Bottom of the lowest band, from local energies, in a one-dimensional lattice with a centre of inversion

A particle in the infinite continuum has H = −∇² + V, where

V = −2.5 C₁ − 2 C₂ + C₃
C₁ = cos 2x
C₂ = cos 3x
C₃ = cos 4x

Here x is the position times the lattice's wave number b, and energies are in units of ħ²b²/2m. Bound the least energy E₀, which is measured from V's mean.

Bounds are rounded outwards (lower ones down, upper ones up). Percentages come from the printed numbers.

Term by term V ≥ −(2.5×1 + 2×1 + 1×1) = −5.5, and subdividing the cell proves V ≥ v = −3.51. To improve on E₀ ≥ −3.51, write H = (∇ + ∇S)†·(∇ + ∇S) + ε, with S real and periodic. Here ε = V + ∇²S − |∇S|² is the local energy of exp(−S). The first term is nonnegative and annihilates exp(−S), so min ε ≤ E₀ ≤ max ε (Barta).

Build S from C₁, C₂ and C₃. Each symmetrized wave C below has −∇²C = tC, so its coefficient in ∇Cᵢ·∇Cⱼ is that in CᵢCⱼ times (tᵢ + tⱼ − t)/2.

wave | t | size at most
C₁ | 4 | 1
C₂ | 9 | 1
C₃ | 16 | 1
C₄ = cos x | 1 | 1
C₅ = cos 5x | 25 | 1
C₆ = cos 6x | 36 | 1
C₇ = cos 7x | 49 | 1
C₈ = cos 8x | 64 | 1

C₁² = 1/2 + (1/2) C₃, so |∇C₁|² = 2 − 2 C₃
C₁C₂ = (1/2) C₄ + (1/2) C₅, so ∇C₁·∇C₂ = 3 C₄ − 3 C₅
C₁C₃ = (1/2) C₁ + (1/2) C₆, so ∇C₁·∇C₃ = 4 C₁ − 4 C₆
C₂² = 1/2 + (1/2) C₆, so |∇C₂|² = 9/2 − (9/2) C₆
C₂C₃ = (1/2) C₄ + (1/2) C₇, so ∇C₂·∇C₃ = 6 C₄ − 6 C₇
C₃² = 1/2 + (1/2) C₈, so |∇C₃|² = 8 − 8 C₈

For S = s₁C₁ + s₂C₂ + s₃C₃, ε has mean −2 s₁² − 4.5 s₂² − 8 s₃², and its terms include C₁ times −2.5 − 4 s₁ − 8 s₁s₃, C₂ times −2 − 9 s₂ and C₃ times 1 − 16 s₃ + 2 s₁².

The coefficients −0.625, −2/9 and 0.0625 would make ∇²S cancel V. Tuned for a term-by-term estimate, S = −0.35 C₁ − 0.22 C₂ + 0.078 C₃ gives
ε = −0.511472 − 0.8816 C₁ − 0.02 C₂ − 0.003 C₃ − 0.25608 C₄ + 0.462 C₅ − 0.0006 C₆ − 0.20592 C₇ + 0.048672 C₈.
The waves add up to at most 1.878 in size, so E₀ ≥ −2.39.

Tuned for the true minimum, S = −0.46 C₁ − 0.2 C₂ + 0.091 C₃ gives
ε = −0.669448 − 0.32512 C₁ − 0.2 C₂ − 0.0328 C₃ − 0.3336 C₄ + 0.552 C₅ − 0.15488 C₆ − 0.2184 C₇ + 0.066248 C₈.
At x = 0, ε ≈ −1.32, and subdivision proves −1.32 ≤ ε ≤ 0.4 everywhere.

Since min ε is concave in S, it can be maximized numerically, and then proved by subdivision. The listed waves join S in order of their terms' sizes in the last ε above. The shortfall is measured from the upper end of −1.0819195 ≤ E₀ ≤ −1.0819194, which Ritz's method and a Schur complement give in 56 fully symmetric functions (the ground state is positive, so it has that symmetry).

waves in S | rounded coefficients of C₁, C₂, C₃ | E₀ ≥ | relative shortfall | time
C₁, C₂ and C₃ | −0.46, −0.20, 0.091 | −1.305 | 21% | 23 ms
+ C₄, C₅ | −0.41, −0.10, 0.081 | −1.146 | 5.9% | 27 ms
+ C₆, C₇, C₈ | −0.45, −0.084, 0.094 | −1.093 | 1.0% | 38 ms
+ 8 more from the previous row's ε | −0.45, −0.075, 0.097 | −1.081985 | 0.0061% | 81 ms

Add one wave to C₁, C₂ and C₃ and optimize again. C₄ with a rounded coefficient of −0.77 gives E₀ ≥ −1.197 (removing 48% of the shortfall), C₆ with −0.0017 gives −1.293 (5.4%), C₇ with −0.0011 gives −1.277 (13%) and C₈ with −0.00062 gives −1.276 (13%). C₅ removes little or nothing.

Second-order perturbation theory gives −2.5²×(1/2)/4 − 2²×(1/2)/9 − 1²×(1/2)/16 ≈ −1.0347, which is provably too high, by about 4.4% of |E₀|.